Closed-form bounds for a C₉H₉ radical with one square in the Hubbard model

The molecule is C₉H₉, with the SMILES [CH2]C1=C(C=C)C(=C)C1=C. Its nine carbons, numbered in that order, have one π orbital each, and the nine bonds are 1–2–3–4–5, 6–7, 8–9, 2–8, 3–6 and 6–8. The Hamiltonian is H = −t Σ hᵢⱼ + U Σ nᵢ↑nᵢ↓, where hᵢⱼ = Σσ (c†ᵢσ cⱼσ + h.c.) hops along a bond. Here t = 1 and U = 12, so energies are in units of t.

We bracket E₀, the lowest energy of this finite lattice model with nine π electrons, from the bond graph and its spectrum. Working figures are rounded, while bounds come from interval arithmetic.

Bounds are rounded outwards (lower ones down, upper ones up), and working figures to the nearest. Gaps and percentages come from the printed bounds, and a percentage after “at least” is rounded down.

The graph is bipartite, with the five atoms 1, 3, 5, 7 and 8 on one sublattice and four on the other, so by Lieb's theorem the ground state has spin 1/2. Its adjacency matrix A has one zero eigenvalue, and the others are ±x, where y = x² solves y⁴ − 9y³ + 21y² − 17y + 4 = 0. So x = 2.4325, 1.2963, 1 and 0.6342. Dropping the repulsion gives E₀ ≥ −2Σx ≥ −10.727.

At half filling the repulsion equals 6Σ(nᵢ − 1)². Give each atom all of its repulsion and half of each hop. Its d neighbours act as one orbital with hopping √d/2, so that star's lowest energy is 3 − √(9 + d). With four of degree 1, one of degree 2 and four of degree 3, E₀ ≥ −4×0.1623 − 0.3167 − 4×0.4642 = −2.8227.

Langer and Mattis's bound splits H − 27 by spin, into two copies of Tσ + 3Σsᵢ(nᵢσ − ½), where Tσ is one spin's hopping and sᵢ = 2nᵢ,−σ − 1 = ±1 is conserved. With s the diagonal matrix of those signs, each is at least −½tr√(A² + 9 − 3(As + sA)). Changing sign on one sublattice reverses only the last term, so by concavity it can be dropped:
E₀ ≥ 27 − tr√(A² + 9) ≈ 27 − 2(3.8623 + 3.2681 + 3.1623 + 3.0663) − 3 = −2.7180, and the certified bound is E₀ ≥ −2.718.

Counting closed walks avoids the eigenvalues. From tr A² = 18, Jensen's inequality gives E₀ ≥ 27 − 9√(2 + 9) ≥ −2.850. The graph has nine bonds, 13 two-bond paths, 18 three-bond paths, four three-armed stars, one 4-cycle and four tailed 4-cycles, so tr A⁴ = 2×9 + 4×13 + 8×1 = 78 and tr A⁶ = 2×9 + 12×13 + 6×18 + 12×4 + 48×1 + 12×4 = 426. The Gauss rule with these moments of y = x² has nodes at the roots of 21y² − 135y + 88, 0.736 and 5.692, with weights 6.705 and 2.295. It can only overestimate √(y + 9), whose fourth derivative is negative, so E₀ ≥ −2.719, which recovers 99% of the 0.132 that Jensen lost.

For upper bounds, let the two spins fill the negative levels of −A with opposite staggered potentials ±Δ. At Δ = 5.8, with ω = √(x² + Δ²), each eigenvalue ±x contributes −x²/ω to the hopping energy and Δ/ω to the total staggered moment.

x | eigenvalues | ω | x²/ω | Δ/ω
2.4325 | 2 | 6.2894 | 0.9408 | 0.9222
1.2963 | 2 | 5.9431 | 0.2827 | 0.9759
1.0000 | 2 | 5.8856 | 0.1699 | 0.9855
0.6342 | 2 | 5.8346 | 0.0689 | 0.9941
0.0000 | 1 | 5.8000 | 0.0000 | 1.0000

The hopping energy is −2.9246, and the moment per atom is m = 0.97282. Each atom's double occupancy is (1 − mᵢ²)/4, and uneven moments only lower the total, so this spin-density wave's repulsion is at most 27(1 − m²) ≈ 1.4478, and E₀ ≤ −1.476. A self-consistent unrestricted determinant reaches −1.480, with |n↑ − n↓| = 0.99 (1, 5, 7, 9), 0.97 (4) and 0.96 (2, 3, 6, 8) on the atoms in brackets.

A product of singlets puts the two-electron ground state on 2–3, 4–5, 6–7 and 8–9 (6 − √40 = −0.3246 each), and leaves one electron on atom 1. The other five bonds average to zero, so E₀ ≤ −1.298.

With the unrestricted determinant, −2.718 ≤ E₀ ≤ −1.480, a gap of 84% of that state's binding energy from separate atoms. A Lanczos vector over 15,876 determinants reaches −1.967, so at least 39% of that gap is on the upper side. The ground state is also a trial state at any other U′, with energy E₀ + (U′ − 12)D, where D = Σ⟨nᵢ↑nᵢ↓⟩. Langer and Mattis's bound is −4.314 at U′ = 6.5 and −1.281 at U′ = 27.5, so (−1.281 + 1.967)/15.5 ≤ D ≤ (−1.967 + 4.314)/5.5. The mean double occupancy D/9 therefore lies between 0.004 and 0.048.